Handy–Bessis bounds for the asymmetric triple well 0.5x⁶ − 4x⁴ + 6x² − 0.5x

A particle on the whole line has H = p² + V, with V = 0.5x⁶ − 4x⁴ + 6x² − 0.5x and ħ = 2m = 1. V has a local minimum of −9.50 at x ≈ 2.11; a local minimum of −7.40 at x ≈ −2.10; a local minimum of −0.0104 at x ≈ 0.0418; a local maximum of 2.06 at x ≈ 0.923; a local maximum of 3.01 at x ≈ −0.976. Bound the lowest level, E₀.

Bounds, including derived ones, are rounded outwards (lower ones down, upper ones up). Widths come from the printed numbers.

The lowest state has no node, so μₜ = ∫xᵗψ dx are the moments of a positive measure. For a test function h, (H − E)h = R with
  R = −h″ + (0.5x⁶ − 4x⁴ + 6x² − 0.5x − E)h.
At E = E₀, ∫Rψ dx = 0. Taking h = xᵗ gives
  0.5μₜ₊₆ − 4μₜ₊₄ + 6μₜ₊₂ − 0.5μₜ₊₁ − Eμₜ − t(t − 1)μₜ₋₂ = 0
With μ₀ = 1, in terms of E, μ₁, μ₂, μ₃, μ₄ and μ₅,
  μ₆ = 2E + μ₁ − 12μ₂ + 8μ₄
  μ₇ = 2Eμ₁ + μ₂ − 12μ₃ + 8μ₅
  μ₈ = 4 + 16E + 8μ₁ − 96μ₂ + 2Eμ₂ + μ₃ + 52μ₄
  μ₉ = 12μ₁ + 16Eμ₁ + 8μ₂ − 96μ₃ + 2Eμ₃ + μ₄ + 52μ₅

Their Hankel matrix must be positive. For instance,
  μ₄μ₆ − μ₅² = 2Eμ₄ + μ₁μ₄ − 12μ₂μ₄ + 8μ₄² − μ₅² ≥ 0
Where that fails, some h has R > 0, which the integral above forbids at E₀. At E = −7,
  h = x⁶ − 20x⁴ + 10x³ + 120x² − 180x + 100
  h″ = 30x⁴ − 240x² + 60x + 240
  R = 0.5x¹² − 14x¹⁰ + 5x⁹ + 146x⁸ − 130.5x⁷ − 543x⁶ + 790x⁵ + 145x⁴ − 1070x³ + 1770x² − 1370x + 460
R is positive, with minimum 5.7 at x ≈ 2.13. As h > 0 too, the local energy E + R/h exceeds E, and E₀ > −7 (Barta).
The table has the best bounds found as more moments are used, each with an exactly checked h. Diagonalization guides the search for E. The interval's width is relative to the first excitation energy, E₁ − E₀ ≈ 1.90.

moments up to | matrix size | E₀ | width | seconds
x⁶ | 4 | ≥ −9.54 | — | 0.02
x⁸ | 5 | ≥ −9.54 | — | 0.02
x¹⁰ | 6 | ≥ −8.05 | — | 0.03
x¹² | 7 | [−6.07, 2.76] | 4.6 | 0.04
x¹⁴ | 8 | [−5.27, 2.76] | 4.2 | 0.05
x¹⁶ | 9 | [−5.02, 0.76] | 3.0 | 0.06
x²⁰ | 11 | [−3.73, −1.63] | 1.1 | 0.09
x²⁴ | 13 | [−3.56, −3.18] | 0.20 | 0.1
x²⁸ | 15 | [−3.367, −3.25] | 0.062 | 0.2
x³² | 17 | [−3.339, −3.309] | 0.016 | 0.2
x⁴⁰ | 21 | [−3.3239, −3.3222] | 8.9×10⁻⁴ | 0.4

Any positive factor may multiply both the measure and the test function, which changes the recursion. With moments up to x²⁸, and factors scaled to the diagonalized state's size:

factor | E₀ | width
exp(−0.03x²) | [−3.362, −3.24] | 0.064
exp(−0.07x²) | [−3.356, −3.24] | 0.061
exp(−0.2x²) | [−3.356, −3.26] | 0.051
exp(−0.003x⁴) | [−3.357, −3.25] | 0.056
exp(−0.008x⁴) | [−3.346, −3.26] | 0.045
exp(−0.02x⁴) | [−3.337, −3.297] | 0.021

With the factor exp(−0.02x⁴),
  R = −h″ + 0.16x³h′ + (0.4936x⁶ − 4x⁴ + 6.24x² − 0.5x − E)h
  0.4936μₜ₊₆ − 4μₜ₊₄ + 0.16(t + 39)μₜ₊₂ − 0.5μₜ₊₁ − Eμₜ − t(t − 1)μₜ₋₂ = 0

moments up to | E₀ with this factor | width | seconds
x⁶ | ≥ −9.04 | — | 0.01
x⁸ | [−8.02, 3.48] | 6.1 | 0.02
x¹⁰ | [−6.80, 2.63] | 5.0 | 0.03
x¹² | [−6.14, 2.15] | 4.4 | 0.03
x¹⁴ | [−4.45, 2.15] | 3.5 | 0.03
x¹⁶ | [−4.31, 0.68] | 2.6 | 0.05
x²⁰ | [−3.63, −2.93] | 0.37 | 0.06
x²⁴ | [−3.43, −3.25] | 0.095 | 0.09
x²⁸ | [−3.337, −3.297] | 0.021 | 0.1
x³² | [−3.330, −3.3209] | 0.0048 | 0.2
x⁴⁰ | [−3.32361, −3.32327] | 1.8×10⁻⁴ | 0.3

E₀ is concave in the coefficient of x in V, with slope ⟨x⟩. The same method gives E₀ ≥ −3.70827 at −0.7 and E₀ ≥ −2.94012 at −0.3. The chords to E₀ ≤ −3.32327 at −0.5 put ⟨x⟩ in [1.9157, 1.9250], and diagonalization gives 1.9206.

Let E* be the lowest level for V = 0.5x⁶ − 2x⁴ + 6x² − 0.5x. With test functions exp(−0.02x⁴) h,
  R = −h″ + 0.16x³h′ + (0.4936x⁶ − 2x⁴ + 6.24x² − 0.5x − E)h
  0.4936μₜ₊₆ − 2μₜ₊₄ + 0.16(t + 39)μₜ₊₂ − 0.5μₜ₊₁ − Eμₜ − t(t − 1)μₜ₋₂ = 0
  μ₆ = (1250E + 625μ₁ − 7800μ₂ + 2500μ₄)/617
  μ₇ = (1250Eμ₁ + 625μ₂ − 8000μ₃ + 2500μ₅)/617
  μ₈ = (1542500 + 3125000E + 1562500μ₁ − 19500000μ₂ + 771250Eμ₂ + 385625μ₃ + 1190600μ₄)/380689
At E = 1,
  h = x⁴ − 4x² + 7
  h′ = 4x³ − 8x
  h″ = 12x² − 8
  R = 0.4936x¹⁰ − 3.9744x⁸ + 18.3352x⁶ − 0.5x⁵ − 41.24x⁴ + 2x³ + 35.68x² − 3.5x + 1
R is positive, with minimum 0.91 at x ≈ 0.0491. Also h > 0, so E* > 1.
At E = 3.3,
  h = x⁶ − 7x⁴ + x³ + 20x² − 2x − 18
  h′ = 6x⁵ − 28x³ + 3x² + 40x − 2
  h″ = 30x⁴ − 84x² + 6x + 40
  R = 0.4936x¹² − 5.4552x¹⁰ + 0.4936x⁹ + 31.072x⁸ − 3.4872x⁷ − 100.3448x⁶ + 14.22x⁵ + 159.8x⁴ − 26.1x³ − 93.32x² + 9.6x + 19.4
R is positive, with minimum 1.2 at x ≈ −0.617. Here h changes sign at x ≈ −1.20 and 1.29. Kept only where h < 0, so that hR < 0, the test function is a trial state of energy below E, so E* < 3.3.
Moments up to x⁴⁰ put E* in [2.2241121, 2.2241143], and E* − E₀ in [5.547382, 5.547725].